Density-matrix bounds for isocyanophosphaethyne (CNCP) as P–C1–N bends, (4e, 4o)

The model geometry is linear, with these bond lengths in Å: C1–P 1.55; C1–N 1.30; C2–N 1.19. From there the angle P–C1–N is set to θ = 90°, 105°, 120°, 135°, 150°, 165° and 180°, the two arms turning rigidly. At each point H is the Coulomb Hamiltonian of 4 electrons in the 4 natural orbitals of a ¹A′ CASSCF/cc-pVDZ solution, with 15 inner orbitals (14 a′, 1 a″) kept full. This finite model is defined by its integrals in double precision, and its lower bounds say nothing about the continuum.

Orbitals at 165° (Cs labels; main atomic weights):
1 (a″): π(C–N); N 2p 62%, C2 2p 22%
2 (a″): π(C1–P); P 3p 47%, C1 2p 38%
3 (a″): π*(C1–P); P 3p 48%, C1 2p 36%
4 (a″): π*(C–N); C2 2p 50%, N 2p 33%

E(θ) is H's lowest singlet eigenvalue, in millihartree (mEh) from −470.828 hartree. The correlation energy will mean its depth below the restricted Hartree–Fock solution of H that is reached from Φ, the closed-shell determinant of these orbitals with most weight in that state. How do the lower bounds hold up along this path, and do MP2 or coupled cluster fall below them?

Energy bounds are rounded outwards (lower ones down, upper ones up), and MP2, CCSD and CCSD(T) energies towards E. The bounds' gaps, and the percentages that follow, come from the printed numbers, and are rounded up where marked ≤.

⟨H⟩ is linear in the one- and two-electron density matrices (the moments), so its minimum under conditions that every state obeys is a lower bound, here certified in interval arithmetic. The minimizing moments are called the optimum. With annihilators a, occupations n = a†a and their total N, ⟨B†B⟩ ≥ 0 for any linear combination B of monomials aa (D), a†a† (Q) or a†a (G). For aaa (T1) or a†aa (T2), the three-electron terms cancel in ⟨B†B + BB†⟩ ≥ 0. The moments are spin-invariant, and obey the sum rules ⟨X(N − 4)⟩ = ⟨XS_z⟩ = 0 for X = 1 or a†a.

Full CI gives the trial state Ψ (¹A′), which is numerically exact, so the gaps below are the lower bounds' own slack.
θ | natural occupations | weight of Φ | correlation energy | E ≤
90° | 1.96 1.92 0.08 0.04 | 0.94 | 40.6 | 85.320
105° | 1.96 1.92 0.08 0.04 | 0.94 | 40.9 | 57.036
120° | 1.96 1.91 0.09 0.04 | 0.94 | 44.8 | 17.547
135° | 1.96 1.91 0.09 0.04 | 0.93 | 46.8 | −14.438
150° | 1.96 1.90 0.09 0.04 | 0.93 | 47.6 | −35.870
165° | 1.96 1.90 0.09 0.04 | 0.93 | 47.9 | −48.022
180° | 1.96 1.91 0.09 0.04 | 0.93 | 48.0 | −51.955

Lower bounds, with each gap as a share of the correlation energy:
θ | DQ | DQG | DQG+T1 | DQG+T1+T2
90° | 57.8 (68%) | 83.341 (4.9%) | 85.289 (0.076%) | 85.319 (≤ 0.0025%)
105° | 28.6 (70%) | 54.79 (5.5%) | 56.999 (0.090%) | 57.035 (≤ 0.0025%)
120° | −12.7 (68%) | 15.22 (5.2%) | 17.502 (0.10%) | 17.546 (≤ 0.0023%)
135° | −46.0 (67%) | −16.78 (5.0%) | −14.489 (0.11%) | −14.439 (≤ 0.0022%)
150° | −68.3 (68%) | −38.22 (4.9%) | −35.923 (0.11%) | −35.871 (≤ 0.0022%)
165° | −80.9 (69%) | −50.38 (4.9%) | −48.078 (0.12%) | −48.023 (≤ 0.0021%)
180° | −85.0 (69%) | −54.32 (4.9%) | −52.012 (0.12%) | −51.956 (≤ 0.0021%)
mean seconds | 0.04 | 0.05 | 0.07 | 0.2

Next is the DQG optimum, uncertified. An eigenvalue is the least value of a condition's mean square over B with coefficients of norm 1 (– if above −10⁻⁵).
θ | DQG gap | largest difference from Ψ's occupations | T1 eigenvalue | T2 eigenvalue | gap closed by T1
90° | 1.979 | 0.0035 | −0.0054 | −0.0093 | 98%
105° | 2.246 | 0.0038 | −0.0055 | −0.0093 | 98%
120° | 2.327 | 0.0041 | −0.0061 | −0.010 | 98%
135° | 2.342 | 0.0041 | −0.0064 | −0.011 | 98%
150° | 2.35 | 0.0041 | −0.0065 | −0.011 | 98%
165° | 2.358 | 0.0041 | −0.0066 | −0.011 | 98%
180° | 2.365 | 0.0041 | −0.0066 | −0.011 | 98%

At 90°, Ψ has the leading weights |2200⟩ 0.943, |2020⟩ 0.028, |1111⟩ 0.012 (digits are occupations of that point's natural orbitals, in order). The DQG optimum violates T1, for example on orbitals 2 [π(C1–P)], 3 [π*(C1–P)] and 4 [π*(C–N)]. Take B₁ = a₄↑a₃↑a₂↓ and B₂ = a₄↑a₃↓a₂↑ (braces are anticommutators).
rounded mean of | Ψ | DQG
{B₁†, B₁} = n₂↓n₃↑n₄↑ + (1−n₂↓)(1−n₃↑)(1−n₄↑) = 1 − n₂↓ − n₃↑ − n₄↑ + n₂↓n₃↑ + n₂↓n₄↑ + n₃↑n₄↑ | 0.0014 | 0.0006
{B₂†, B₂} = n₂↑n₃↓n₄↑ + (1−n₂↑)(1−n₃↓)(1−n₄↑) | 0.0038 | 0.0000
{B₁†, B₂} = [n₄↑ + (1−n₄↑)]a†₂↓a†₃↑a₃↓a₂↑ = a†₂↓a†₃↑a₃↓a₂↑ | 0.0020 | 0.0029
In the last column B₂ has a mean square of about zero, which by Cauchy–Schwarz leaves no room for such a cross term. For B = B₁ − B₂, ⟨B†B + BB†⟩ = 0.0006 + 0.0000 − 2×0.0029 = −0.0052, against 0.0012 in Ψ. Alone, this 2×2 block gives E ≥ 83.659, closing 16% of the gap.

At 165°, Ψ has the leading weights |2200⟩ 0.932, |2020⟩ 0.038, |0202⟩ 0.011. The DQG optimum violates T1, for example on orbitals 1 [π(C–N)], 2 [π(C1–P)], 3 [π*(C1–P)] and 4 [π*(C–N)]. Take B₁ = a₄↑a₃↑a₁↓ and B₂ = a₄↑a₃↓a₂↑.
rounded mean of | Ψ | DQG
{B₁†, B₁} = n₁↓n₃↑n₄↑ + (1−n₁↓)(1−n₃↑)(1−n₄↑) = 1 − n₁↓ − n₃↑ − n₄↑ + n₁↓n₃↑ + n₁↓n₄↑ + n₃↑n₄↑ | 0.0018 | 0.0006
{B₂†, B₂} = n₂↑n₃↓n₄↑ + (1−n₂↑)(1−n₃↓)(1−n₄↑) | 0.0025 | −0.0001
{B₁†, B₂} = [n₄↑ + (1−n₄↑)]a†₁↓a†₃↑a₃↓a₂↑ = a†₁↓a†₃↑a₃↓a₂↑ | −0.0015 | −0.0026
The last column's −0.0001 for B₂ is already impossible, and the cross term makes it worse. For B = B₁ + B₂, ⟨B†B + BB†⟩ = 0.0006 − 0.0001 − 2×0.0026 = −0.0047, against 0.0013 in Ψ. Alone, this 2×2 block gives E ≥ −49.809, closing 24% of the gap.

At 180°, where the DQG gap is largest in mEh, Ψ has the leading weights |2200⟩ 0.932, |2020⟩ 0.038, |0202⟩ 0.011. The DQG optimum violates T1, for example on orbitals 1 [π(C–N)], 2 [π(C1–P)], 3 [π*(C1–P)] and 4 [π*(C–N)]. Take B₁ = a₄↑a₃↑a₁↓ and B₂ = a₄↑a₃↓a₂↑.
rounded mean of | Ψ | DQG
{B₁†, B₁} = n₁↓n₃↑n₄↑ + (1−n₁↓)(1−n₃↑)(1−n₄↑) = 1 − n₁↓ − n₃↑ − n₄↑ + n₁↓n₃↑ + n₁↓n₄↑ + n₃↑n₄↑ | 0.0018 | 0.0006
{B₂†, B₂} = n₂↑n₃↓n₄↑ + (1−n₂↑)(1−n₃↓)(1−n₄↑) | 0.0026 | −0.0001
{B₁†, B₂} = [n₄↑ + (1−n₄↑)]a†₁↓a†₃↑a₃↓a₂↑ = a†₁↓a†₃↑a₃↓a₂↑ | −0.0015 | −0.0026
The last column's −0.0001 for B₂ is already impossible, and the cross term makes it worse. For B = B₁ + B₂, ⟨B†B + BB†⟩ = 0.0006 − 0.0001 − 2×0.0026 = −0.0047, against 0.0014 in Ψ. Alone, this 2×2 block gives E ≥ −53.741, closing 24% of the gap.

MP2, CCSD (iterated from the CISD amplitudes) and CCSD(T) are floating-point values for the same H, on the restricted Hartree–Fock solution that Φ relaxes to.
θ | HOMO–LUMO gap (hartree) | MP2 | CCSD | CCSD(T)
90° | 0.46 | 102.9 | 85.423 | 85.343
105° | 0.46 | 74.6 | 57.182 | 57.081
120° | 0.46 | 37.0 | 17.685 | 17.588
135° | 0.46 | 5.9 | −14.312 | −14.402
150° | 0.47 | −15.2 | −35.751 | −35.836
165° | 0.47 | −27.3 | −47.908 | −47.990
180° | 0.47 | −31.2 | −51.842 | −51.923
All the values shown lie above the upper bounds, and so above E.

One point's lower bound and another's upper bound enclose E(90°) − E(180°), which the trial energies put at 137.275.
conditions | at least | at most | width over that
DQG | 83.341 − (−51.955) = 135.296 | 85.320 − (−54.32) = 139.64 | 3.2%
DQG+T1 | 85.289 − (−51.955) = 137.244 | 85.320 − (−52.012) = 137.332 | 0.064%
DQG+T1+T2 | 85.319 − (−51.955) = 137.274 | 85.320 − (−51.956) = 137.276 | 0.0015%
DQG proves that 180° is the lowest of these points in this orbital space, whereas DQ cannot rule out 150° or 165°.